Relaxation rate of a birth–death process with inflow

A count n = 0, 1, 2, … rises by one at rate b(n) = 12 (inflow) and falls by one at rate d(n) = 8 min(n, 5) + 0.5 max(n − 5, 0) (service + impatience). Bound the generator's gap Δ, with no cut-off on n.

Bounds are rounded outwards (lower ones down, upper ones up), and the constant B in Hardy's inequality is rounded up. Percentages come from the printed bounds.

For any observable f, the differences f(n+1) − f(n) decay under a tridiagonal matrix whose row n is −d(n), a(n) = b(n) + d(n+1), −b(n+1). Constants drop out, so its lowest level is Δ. A positive trial vector with successive ratios v(n) gives Chen's Barta-type bound Δ ≥ inf κ(n), κ = a(n) − d(n)/v(n−1) − b(n+1)v(n).
With v = 1, κ = 0.5 for n ≥ 5, and runs 8, 8, 8, 8, 8, 0.5, 0.5, 0.5, …. Its least value is at n = 5, so Δ ≥ 1/2.
With v = 11/9, κ = (6n + 307)/66 for n ≥ 5, and runs 16/3, 224/33, 272/33, 320/33, 368/33, 337/66, 343/66, 349/66, …. Its least value is at n = 5, so Δ ≥ 337/66.

From π(n+1)/π(n) = b(n)/d(n+1), the equilibrium π runs 0.223, 0.334, 0.251, 0.125, 0.047, 0.014, 0.0042, …, with median 1. Hardy's inequality gives Δ ≥ 1/(4B), where B is the largest product of a tail's probability and the resistance Σ1/(πb) between it and the median. From the unrounded π, the largest on each side are 1/b(0) = 1/12 for n = 0 and 0.192 × 0.582 for n ≥ 3. So Δ ≥ 1/(4 × 0.112) ≥ 2.23.

To force κ ≥ x, take p(n) = b(n+1)v(n) from the pivots p(n) = a(n) − x − b(n)d(n)/p(n−1):
n | b | d | a | p at x = 7.6, rounded down | at 7.7, up
0 | 12 | 0 | 20 | 12.4 | 12.3
1 | 12 | 8 | 28 | 12.6 | 12.5
2 | 12 | 16 | 36 | 13.1 | 13
3 | 12 | 24 | 44 | 14.4 | 14.2
4 | 12 | 32 | 52 | 17.7 | 17.3
5 | 12 | 40 | 52.5 | 17.7 | 17.1
6 | 12 | 40.5 | 53 | 17.9 | 16.9
7 | 12 | 41 | 53.5 | 18.4 | 16.7
8 | 12 | 41.5 | 54 | – | 16.5
9 | 12 | 42 | 54.5 | – | 16.3
10 | 12 | 42.5 | 55 | – | 16.1
11 | 12 | 43 | 55.5 | – | 15.8
12 | 12 | 43.5 | 56 | – | 15.3
13 | 12 | 44 | 56.5 | – | 14.3
14 | 12 | 44.5 | 57 | – | 12
15 | 12 | 45 | 57.5 | – | 4.8
16 | 12 | 45.5 | 58 | – | −63.4
As p(7) ≥ (3/2)b(8), continue with v = 3/2. Then κ(8 + j) − 7.6 ≥ (5j + 22)/30 ≥ 0, so Δ ≥ 7.6. The pivot −63.4 shows that a finite block has a level at or below 7.7, so Δ ≤ 7.7.

The same two tests, with x optimized:
pivots kept | tail v | Δ ≥ | Δ ≤ | width over the best upper bound | seconds
3 | 4/3 | 6.49 | 10.5 | 52% | 0.03
5 | 3/2 | 7.613 | 8.38 | 10% | 0.03
8 | 10/7 | 7.6640 | 7.79 | 1.6% | 0.03
11 | 11/8 | 7.67010 | 7.690 | 0.26% | 0.03
14 | 11/8 | 7.67043 | 7.6732 | 0.036% | 0.03
16 | 4/3 | 7.67059 | 7.67121 | 0.0081% | 0.03
19 | 13/10 | 7.67061 | 7.67067 | <0.001% | 0.03

So 7.67061 ≤ Δ ≤ 7.67067, a width of under 0.001% of the upper bound. Hardy reaches 29% of that bound, and v = 11/9 reaches 67%. The test function n has ⟨b⟩/Var n ≈ 12.0/1.54, about 1.02 times that bound (uncertified).